An exciton in one subband of a thick well

The attraction v is the mean of 1/√(r² + z²) over a Gaussian separation z with standard deviation w = 0.5. In excitonic units the relative motion in the continuum plane has H = −½∇² + V, with V = −v. Enclose E, the third level with angular momentum m = 0.

Bounds are rounded outwards (lower ones down, upper ones up), and coefficients so as to lower each tangent and raise the parabola. Gaps and percentages come from the printed numbers.

Near 0, v ≈ 1.596 ln(1.060/r), and far out v ≈ 1/r − 0.125/r³. Since V ≥ −1/r, the Coulomb level with two nodes, n = 5/2, gives E ≥ −1²/(2·2.5²) = −2/25. V is convex in 1/r, so it lies above its tangent at r = 6.4, −0.001 − 0.9911/r. Hence E ≥ −0.001 − 0.9911²/(2·2.5²) ≥ −0.0796. V is concave in r², so it lies below the parabola −0.05998 + 0.00003199r² that touches at r = 25. Its frequency is ω = √0.00006398, so E ≤ −0.05998 + 5ω ≤ −0.01998.

Some values, each from the unrounded v:
r | r·v | V | tangent | parabola
0.3 | 0.663 | −2.21 | −3.30 | −0.0600
1 | 0.913 | −0.913 | −0.992 | −0.0599
3 | 0.987 | −0.329 | −0.331 | −0.0597
6 | 0.997 | −0.166 | −0.166 | −0.0588
9 | 0.998 | −0.111 | −0.111 | −0.0574
10 | 0.999 | −0.0999 | −0.100 | −0.0568
20 | 1.00 | −0.0500 | −0.0506 | −0.0472
30 | 1.00 | −0.0333 | −0.0340 | −0.0312
60 | 1.00 | −0.0167 | −0.0175 | 0.0552

Temple's E ≥ ⟨H⟩ − variance/(ρ − ⟨H⟩) needs a floor ρ under all but three levels of m = 0. The tangent at r = 12, with n = 7/2, gives −0.00015 − 0.9975²/(2·3.5²) ≥ −0.04077. That is used as ρ.

Lehmann's and Ritz's bounds from (1 + αr)exp(−αr), with a geometric sequence of α chosen afresh in each row. The moments (uncertified) are Ritz's, and the variance is that of the mixture with the highest Temple bound. Gaps are relative to the binding at the best upper bound.
functions | first α | ratio | ⟨r⟩ | ⟨v⟩ | variance | lower | upper | gap/binding | seconds, given the α
3 | 0.17 | 2 | 16.3 | 0.0773 | 4.7e-4 | −0.085 | −0.057 | 0.43 | 0.07
4 | 0.2 | 1.5 | 11.6 | 0.119 | 3.8e-4 | −0.082 | −0.064 | 0.28 | 0.03
5 | 0.2 | 2 | 13.5 | 0.106 | 1.4e-4 | −0.0699 | −0.0637 | 0.095 | 0.03
7 | 0.2 | 2 | 13.4 | 0.107 | 5.6e-5 | −0.0661 | −0.0637 | 0.037 | 0.04
10 | 0.3 | 1.5 | 11.5 | 0.124 | 1.4e-5 | −0.06583 | −0.06527 | 0.0086 | 0.05
14 | 0.2 | 1.5 | 11.6 | 0.123 | 2.6e-6 | −0.065352 | −0.065281 | 0.0011 | 0.07
19 | 0.08 | 1.5 | 11.6 | 0.123 | 1.1e-7 | −0.0652930 | −0.0652884 | 7.0e-5 | 0.09

So −0.0652930 ≤ E ≤ −0.0652884. Half of the variance comes from r < 5.2 with three functions, and from r < 0.0011 with 19. Relative to the binding energy, the earlier lower bounds fall short of the best upper one by 23% (Coulomb) and 22% (tangent).

Varying w:
w | tangent | parabola | lower | upper
0.175 | −0.0801 | −0.01998 | −0.07197 | −0.07181
0.35 | −0.0798 | −0.01998 | −0.067848 | −0.067797
0.5 | −0.0796 | −0.01998 | −0.065293 | −0.065288
0.7 | −0.0791 | −0.01997 | −0.06272 | −0.06261
1.4 | −0.0767 | −0.01992 | −0.056302 | −0.056249